Five strictly correlated electrons in a row of three Gaussian dots

On a continuous line, the density ρ is a sum of normalized peaks, with weights 0.9 for exp(−x²), 3.1 for exp(−2(x − 3)²) and 1 for exp(−0.5(x − 7)²). Pairs at distance d repel with w = exp(−d/5)/d. V is the least mean repulsion of any plan, a joint distribution of the five positions with density ρ.

Bounds on the repulsion are rounded outwards (lower ones down, upper ones up), but the terms of a sum to the nearest. Gaps come from the printed numbers.

Let N(x) be the mean number to the left of x. For falling, convex w, Seidl's plan is optimal (Colombo, De Pascale and Di Marino): draw t uniformly from (0, 1), and put the electrons where N(x) = t, t + 1, t + 2, t + 3 and t + 4. It keeps the count in every interval as steady as whole numbers allow. Here the electrons' territories meet at x = 2.08, 2.81, 3.23 and 4.46.

To bound its energy, cut t into K equal slices. Since w is convex, a pair's mean repulsion in a slice is at least w at its mean distance (Jensen), and at most the chord of w there, drawn across all distances that the positions' ranges allow (w at the least, if they are unbounded). For K = 5, with the chords from unrounded positions:
t | ranges of the positions | mean positions | repulsion ≥ | ≤
0 to 0.2 | −∞ to −0.54, 2.08 to 2.35, 2.81 to 2.90, 3.23 to 3.32, 4.46 to 6.16 | −0.9476, 2.2333, 2.8564, 3.2766, 5.6130 | 0.166 + 0.123 + 0.102 + 0.041 + 1.417 + 0.778 + 0.151 + 2.188 + 0.209 + 0.268 ≥ 5.44 | 6.03
0.2 to 0.4 | −0.54 to −0.10, 2.35 to 2.51, 2.90 to 2.98, 3.32 to 3.43, 6.16 to 6.75 | −0.310, 2.432, 2.939, 3.377, 6.468 | 0.211 + 0.161 + 0.130 + 0.038 + 1.782 + 0.876 + 0.111 + 2.092 + 0.140 + 0.174 ≥ 5.71 | 5.98
0.4 to 0.6 | −0.10 to 0.30, 2.51 to 2.62, 2.98 to 3.06, 3.43 to 3.57, 6.75 to 7.25 | 0.100, 2.567, 3.020, 3.496, 7.000 | 0.247 + 0.191 + 0.149 + 0.036 + 2.016 + 0.894 + 0.093 + 1.910 + 0.113 + 0.142 ≥ 5.79 | 6.05
0.6 to 0.8 | 0.30 to 0.86, 2.62 to 2.72, 3.06 to 3.14, 3.57 to 3.76, 7.25 to 7.84 | 0.554, 2.675, 3.102, 3.654, 7.532 | 0.308 + 0.236 + 0.174 + 0.035 + 2.150 + 0.840 + 0.078 + 1.622 + 0.093 + 0.119 ≥ 5.65 | 5.94
0.8 to 1 | 0.86 to 2.08, 2.72 to 2.81, 3.14 to 3.23, 3.76 to 4.46, 7.84 to ∞ | 1.54, 2.77, 3.19, 3.96, 8.40 | 0.636 + 0.436 + 0.255 + 0.037 + 2.189 + 0.662 + 0.058 + 1.113 + 0.068 + 0.093 ≥ 5.54 | 6.52

Averaging over the slices, with the last upper bound standing for V in gap/V:
K | V ≥ | V ≤ | gap/V | time
1 | 5.36 | no bound | – | 0.01 s
2 | 5.52 | 8.52 | 53% | 0.02 s
5 | 5.626 | 6.104 | 8.4% | 0.04 s
20 | 5.676 | 5.712 | 0.63% | 0.2 s
100 | 5.68021 | 5.68213 | 0.034% | 0.7 s
500 | 5.680421 | 5.680557 | 0.0024% | 4 s

The dual certificate is the Kantorovich potential u, whose slope at x is the leftward force from the other electrons when one is at x. With u(−∞) = 0, uncertified and from unrounded positions:
x | ρ | N(x) | the others | u′ | u
−1 | 0.19 | 0.071 | 2.2, 2.8, 3.3, 5.5 | 0.20 | 0.45
0 | 0.51 | 0.450 | 2.5, 3.0, 3.5, 6.9 | 0.32 | 0.71
1 | 0.19 | 0.829 | 2.7, 3.2, 3.8, 8.0 | 0.64 | 1.16
2 | 0.34 | 0.968 | 2.8, 3.2, 4.1, 8.9 | 2.42 | 2.41
3 | 2.5 | 2.450 | 0.0, 2.5, 3.5, 6.9 | −0.04 | 6.50
4 | 0.34 | 3.931 | 1.9, 2.8, 3.2, 8.5 | −2.37 | 2.33
5 | 0.055 | 4.023 | −1.4, 2.1, 2.8, 3.2 | −0.63 | 1.11
6 | 0.24 | 4.159 | −0.7, 2.3, 2.9, 3.3 | −0.29 | 0.69
7 | 0.40 | 4.500 | 0.1, 2.6, 3.0, 3.5 | −0.17 | 0.46
8 | 0.24 | 4.841 | 1.1, 2.7, 3.2, 3.8 | −0.12 | 0.32
9 | 0.054 | 4.977 | 2.0, 2.8, 3.2, 4.2 | −0.08 | 0.22

Moving the peaks, with their shapes fixed (K = 200):
centres | V ≥ | V ≤
0, 1.5, 3.5 | 8.17912 | 8.18000
0, 2.25, 5.25 | 6.40399 | 6.40463
0, 4.5, 10.5 | 5.1338 | 5.1349
0, 6, 14 | 4.9252 | 4.9265